A three-state model of the quadrupole moment Θ_xx of 1,4-dinitrobenzene, bounded by hand

1,4-Dinitrobenzene, C₆H₄N₂O₄, has the SMILES O=[N+]([O-])c1ccc([N+](=O)[O-])cc1, whose order numbers its heavy atoms. It is held planar, with these (y, z) in Å and their images under y → −y and z → −z: O1 (1.09, 3.41), N2 (0, 2.84), C4 (0, 1.37), C5 (1.22, 0.70). Hydrogens lie on the outer bisectors, with C–H = 1.09 Å. Take the Coulomb Hamiltonian Ĥ of 8 of its 14 valence π electrons (78 electrons in all are frozen) in 8 orbitals: π₄² π₅² π₆² π₇² of Hartree–Fock (RHF) in 6-31G, and the lowest 4 of the 5 virtual π combinations closest to the STO-3G space. A is the quadrupole moment Θ_xx, ½Σq(3x² − r²) over all charges q, about the centre of nuclear charge (in ea₀²).

Keep only the RHF determinant Φ and the normalized parts π₇² → π₁₀² of ĤΦ and π₆ → π₉ of AΦ. In that order, rounding defines a finite model. With rows separated by semicolons, the energy above Φ's, in 0.01 Eh, is
H = [0, 8, 0; 8, 64, 0; 0, 0, 35],
and A = 13.699 + 0.1B, with
B = [0, 0, 57; 0, 13, 0; 57, 0, 133].
Enclose ⟨B⟩ in the lowest eigenvector ψ of H, whose eigenvalue is E₀. Bounds are rounded outwards.

The bounds on s² and 2sΔ, and the second proof's energy U, are rounded up before they are used. Widths and the percentage come from the printed numbers.

Without its first row and column, H has Gershgorin discs that start at 64 and 35. By interlacing, its second eigenvalue is at least β = 35. The discs of B give −57 ≤ B ≤ 190. A trial vector with mean energy U and variance σ² is within an angle of ψ whose sine s obeys s² ≤ σ²/(σ² + (β − U)²). If B has mean b and variance Δ² in it, splitting ψ along and across it gives b − 2sΔ − s²(b + 57) ≤ ⟨B⟩ ≤ b + 2sΔ + s²(190 − b).

Φ itself has U = b = 0, σ² = 8² = 64 and Δ² = 57² = 3249. So s² ≤ 64/(64 + 35²) ≈ 0.0497, 2sΔ ≤ 25.5, and ⟨B⟩ lies in [−29, 35].

First-order perturbation theory gives (1, −8/64, 0/35), and 20 times that rounds to v = (20, −2, 0). Then v·v = 404, Hv = (−16, 32, 0) and Bv = (0, −26, 1140), so U = −384/404 ≈ −0.95050, σ² = 1280/404 − U² ≈ 2.2649, b = 52/404 ≈ 0.129 and Δ² = 1300276/404 − b² ≈ 3218. So s² ≤ 2.2649/(2.2649 + 35.95²) ≈ 0.00175, 2sΔ ≤ 4.75, and ⟨B⟩ lies in [−4.8, 5.3].

Correcting each entry but the first by its residual over H_ii − U gives (20, −2 − 30.1/65, 0/36), and 5 times that rounds to v = (100, −12, 0). Then v·v = 10144, Hv = (−96, 32, 0) and Bv = (0, −156, 5700), so U = −9984/10144 ≈ −0.9842271, σ² = 10240/10144 − U² ≈ 0.040761, b = 1872/10144 ≈ 0.185 and Δ² = 32514336/10144 − b² ≈ 3205. So s² ≤ 0.040761/(0.040761 + 35.984²) ≈ 3.15×10⁻⁵, 2sΔ ≤ 0.636, and ⟨B⟩ lies in [−0.5, 0.9].

Correcting each entry but the first by its residual over H_ii − U gives (100, −12 − 20.2/65, 0/36), and 5 times that rounds to v = (500, −62, 0). Then v·v = 253844, Hv = (−496, 32, 0) and Bv = (0, −806, 28500), so U = −249984/253844 ≈ −0.98479381, σ² = 247040/253844 − U² ≈ 0.0033773, b = 49972/253844 ≈ 0.197 and Δ² = 812899636/253844 − b² ≈ 3202. So s² ≤ 0.0033773/(0.0033773 + 35.985²) ≈ 2.61×10⁻⁶, 2sΔ ≤ 0.183, and ⟨B⟩ lies in [0.01, 0.39].

A second proof needs no gap. If H + λB − L is positive, its mean in ψ gives λ⟨B⟩ ≥ L − E₀ ≥ L − U, with U = −0.98479 from the last v. Each L is just under the lowest eigenvalue of H + λB, found numerically, at the best of 12 round λ of each sign. For λ = 0.001 and L = −0.98475 that matrix is [0.98475, 8, 0.057; 8, 64.99775, 0; 0.057, 0, 36.11775]. Eliminating from the last row up, exactly but shown rounded, leaves [0.98466, 8; 8, 64.99775], and finally 0.98466 − 8²/64.99775 ≈ 1×10⁻⁵. All pivots are positive, so ⟨B⟩ ≥ (−0.98475 + 0.98479)/0.001 = 0.04.

For λ = −0.001 and L = −0.98514 that matrix is [0.98514, 8, −0.057; 8, 64.97214, 0; −0.057, 0, 35.85214]. Eliminating from the last row up, exactly but shown rounded, leaves [0.985049, 8; 8, 64.97214], and finally 0.985049 − 8²/64.97214 ≈ 1×10⁻⁵. All pivots are positive, so ⟨B⟩ ≤ (−0.98514 + 0.98479)/(−0.001) = 0.35.

The second proof's interval is 1.2 times narrower than the first proof's best. Together they put ⟨B⟩ in [0.04, 0.35], and this model's ⟨A⟩ in [13.703, 13.734] ea₀². Diagonalization (uncertified) gives E₀ = −0.98485, a second eigenvalue of 35.0 against β = 35, and ⟨B⟩ = 0.194, of whose size the width is 160%. With all ¹Ag states of these orbitals, ⟨A⟩ would be 12.15; the bounds cover neither the truncation nor the rounding.